Is there a gap in a qutrit chain with the move 11 ↔ 20?

Each site of an infinite chain has the states |0⟩, |1⟩, |2⟩, and H = Σhᵢ, where hᵢ acts on 2 consecutive sites as P₁ + P₂, with orthogonal projectors on
P₁: 2|11⟩ − |20⟩
P₂: the span of |01⟩, |10⟩, |22⟩
Bound Δ, the infimum of the positive spectrum over all finite defects and domain walls between zero-energy states.

All bounds are rounded outwards (lower ones down, upper ones up). The percentage width comes from the printed bounds, as does the percentage after “at least”, which is rounded down.

The moves conserve the count N(1) + 2N(2). Up to period 3, the repeating patterns on which no term acts are 0 and 12.

Upper bounds. H maps a finite defect in such patterns only to other shapes and positions of it, and any positive level among these is at least Δ. A search of thousands of defects for low levels gave these examples:
- …000 2 000… and …000 11 000… form a closed class, which stays in place. On it 5H = [[1,−2], [−2,14]]. Here the lowest level is (15 − √185)/10 ≤ 0.1399.
- …000 1 1212… and …000 20 2121… form a closed class, which stays in place. On it 5H = [[9,−2], [−2,1]]. Here the lowest level is (5 − 2√5)/5 ≤ 0.1056.
- …000 211 1212…, …000 220 1212… and …000 2120 2121… form a closed class, which stays in place. On it 5H = [[8,−2,−2], [−2,11,0], [−2,0,1]]. Here the lowest level is at most 0.0885537, a root of 25x³ − 100x² + 99x − 8.

On 3 sites, h₁+h₂ splits the strings on which it acts into connected classes:
001 (and 7 more with this spectrum): 1
010 (and 2 more with this spectrum): 2
011 020 (and 1 more with this spectrum): [[9,−2], [−2,1]]/5, characteristic polynomial 5x² − 10x + 1, eigenvalues (5 − 2√5)/5, (5 + 2√5)/5
111 120 201: [[8,−2,−2], [−2,1,0], [−2,0,6]]/5, characteristic polynomial (x − 1)(25x² − 50x + 4), eigenvalues (5 − √21)/5, 1, (5 + √21)/5
112 202: [[4,−2], [−2,1]]/5, eigenvalues 0, 1
211 220: [[4,−2], [−2,6]]/5, characteristic polynomial 5x² − 10x + 4, eigenvalues (5 − √5)/5, (5 + √5)/5

Lower bounds. Let εₘ be the least nonzero level of m consecutive terms with open ends. Terms more than 1 apart commute, so their products are ≥ 0, and ‖h‖ ≤ 1. Squaring the block and adding its translates, as Knabe did, then gives Δ ≥ (mεₘ − 1)/(m − 1), which no length below makes positive. More flexibly, a semidefinite program makes Σᵢⱼhᵢhⱼ/(m − |i − j|) − γΣhᵢ/m + Y⊗1 − 1⊗Y ≥ 0 on the block, where Y acts on the excited states of m − 1 terms, within each class of strings that they connect. Over all translates Y cancels and only distant products are missing, so H² ≥ γH and Δ ≥ γ.
m | largest matrix | εₘ ≥ | in the class of | unknowns in Y | γ | seconds
2 | 3 | 0.0834 | 111 | 4 | fails (≈ −0.82) | 0.02
3 | 5 | 0.0834 | 1112 | 27 | 0.0885536 | 0.1
4 | 8 | 0.0834 | 11121 | – | not run | 0.04
5 | 13 | 0.0834 | 111212 | – | not run | 0.1
6 | 21 | 0.0834 | 1112121 | – | not run | 0.3

What mattered at m = 3. Each version of that inequality is limited by a worst block state (uncertified), whose products at distance 0, 1, … add up to about the best γ, in units of its energy. With Y = 0 it has 50, 50, ≈0% of its energy on successive terms, whereas Y forces equal shares.
version | % of its energy in the leading parts of h | products by distance | γ
Y = 0 | P₁: 88, P₂: 12 | 1.000, −1.375, ≈0 | none
no products beyond distance 1 | P₁: 50, P₂: 50 | 1.000, −1.265 | none
full | P₁: 94, P₂: 6 | 1.0000, −0.9697, 0.0582 | 0.0885536

So 0.0885536 ≤ Δ ≤ 0.0885537, a width of under 0.001% of the upper bound. The level ε₆ ≤ 0.0835, with 50, 50, ≈0, ≈0, ≈0, ≈0% of its energy on successive terms, lies at least 5.7% below Δ: the ends put it inside the bulk gap.